Lowest energy at 1 flux quantum per cell in an oblique lattice with plane group p1

A spinless charge in the infinite plane has H = (−i∇ − A)² + V, with

V = −0.1 C₁ − 0.1 C₂ + 0.1 C₃
C₁ = cos x
C₂ = cos y
C₃ = sin(x + y)

The coordinates are the phases bᵢ·r of the cell's reciprocal basis, so ∇² = ∂x² + 0.5∂x∂y + 1.5∂y², with energies in units of ħ²b₁²/2m. Reciprocal vectors G = (h, j) have integer entries, and |G|² = h² + 0.5hj + 1.5j². Lengths are in units of 1/b₁. The field B = curl A is uniform, and B times the cell's area is 2π × 1. Bound the bottom E₀ of the spectrum.

Bounds are rounded outwards (lower ones down, upper ones up) unless marked ≈, and the factors exp(−X/2) and √(1 − exp(−X)) below are rounded up. Percentages come from the printed numbers.

The cell's area is 4π²/√1.4375, so B ≈ 0.1908201, and without V the Landau levels are (2n + 1)B. Term by term V ≥ −(0.1×1 + 0.1×1 + 0.1×1) = −0.3, and subdividing the cell proves V ≥ v = −0.26. Hence E₀ ≥ B + v ≥ −0.0692. By the diamagnetic inequality, E₀ is also at least its value with no field, which plane waves put above −0.0100. To mix the two, let K = (−i∇ − A)² ≥ B and write H = 0.8K + (0.2K + V). The bracket is at least the bottom of −0.2∇² + V, which plane waves put above −0.0482. So E₀ ≥ 0.8B − 0.0482 ≥ 0.1044, better than either.

Let P project on the lowest Landau level. It turns a wave exp(iG·r) into exp(−X/2) times a unitary, with X = |G|²/2B. These are the waves of V and V²:

wave | G² | sum of coefficients' sizes ≤ | X | exp(−X/2) ≤
C₁ | 1 | 1 | 2.62 | 0.270
C₂ | 1.5 | 1 | 3.93 | 0.141
C₃ | 3 | 1 | 7.86 | 0.020
C₄ = sin x | 1 | 1 | 2.62 | 0.270
C₅ = sin y | 1.5 | 1 | 3.93 | 0.141
C₆ = cos(x − y) | 2 | 1 | 5.24 | 0.073
C₇ = cos(x + y) | 3 | 1 | 7.86 | 0.020
C₈ = cos 2x | 4 | 1 | 10.5 | 0.006
C₉ = cos 2y | 6 | 1 | 15.7 | 0.001
C₁₀ = sin(2x + y) | 6.5 | 1 | 17.0 | 0.001
C₁₁ = sin(x + 2y) | 8 | 1 | 21.0 | 0.001
C₁₂ = cos(2x + 2y) | 12 | 1 | 31.4 | 0.001

So ‖PVP‖ ≤ 0.1×0.27 + 0.1×0.141 + 0.1×0.02 = 0.0431. Each wave leaks out of the level with amplitude √(1 − exp(−X)), so the squared coupling to higher levels is at most (0.1×0.963 + 0.1×0.991 + 0.1×1)² ≤ 0.0873. It's also at most ‖PV²P‖, and
V² = 0.015 − 0.01 C₄ − 0.01 C₅ + 0.01 C₆ + 0.01 C₇ + 0.005 C₈ + 0.005 C₉ − 0.01 C₁₀ − 0.01 C₁₁ − 0.005 C₁₂
makes that at most 0.015 + 0.01×0.27 + 0.01×0.141 + 0.01×0.073 + 0.01×0.02 + 0.005×0.006 + 0.005×0.001 + 0.01×0.001 + 0.01×0.001 + 0.005×0.001 ≤ 0.0201. The two blocks of H are at least B − 0.0431 ≥ 0.14772 and 3B + v ≥ 0.31246. The 2×2 matrix with that diagonal and squared coupling 0.0201 gives E₀ ≥ 0.0661, which is no improvement. From above, the level's Gaussian state damps each wave by exp(−X). Centred at (0, 0)π, where C₁ ≈ 1.00, C₂ ≈ 1.00 and C₃ ≈ 0, it gives E₀ ≤ 0.1816.

The unitaries for (1, 0) and (0, 1) commute up to exp(±2πi × 1), so they reduce to plain phases exp(iθ₁) and exp(iθ₂). Now let P keep N levels. At each θ, Ritz's method gives an upper bound. Any E < (2N + 1)B + v is a lower one if no eigenvalue falls below it on subtracting [PV²P − (PVP)²]/[(2N + 1)B + v − E] (Schur). The best state's energy is stationary in θ, so a grid of half-spacing δ misses it by at most ½Σ|V(G)|(|h| + |j|)²δ² ≈ 0.300δ², an allowance that the lower bounds include.

N | (2N + 1)B + v | E₀ ≥ | E₀ ≤ | width/(B − E₀) | allowance for θ | time
1 | 0.31 | 0.0883 | 0.1497 | 128% | 0.0010 | 0.3 s
2 | 0.69 | 0.1277 | 0.1497 | 46% | 0.00011 | 0.3 s
4 | 1.46 | 0.1399 | 0.1485 | 18% | 0.00011 | 0.3 s
8 | 2.98 | 0.14273 | 0.14372 | 2.1% | 1.3×10⁻⁵ | 0.4 s
32 | 12.14 | 0.142995 | 0.143009 | 0.029% | 1.3×10⁻⁵ | 0.8 s

So 0.142995 ≤ E₀ ≤ 0.143009, and the lattice lowers the energy by between 0.047811 and 0.047826. The lowest level's upper bound alone finds 86% of the proved 0.047811. At other fields:

flux quanta | B | E₀ | B − E₀
0 | 0 | [−0.0100, −0.0099] | [0.0099, 0.0100]
1 | 0.1908201 | [0.142995, 0.143009] | [0.047811, 0.047826]
2 | 0.38164 | [0.3114, 0.3115] | [0.0701, 0.0703]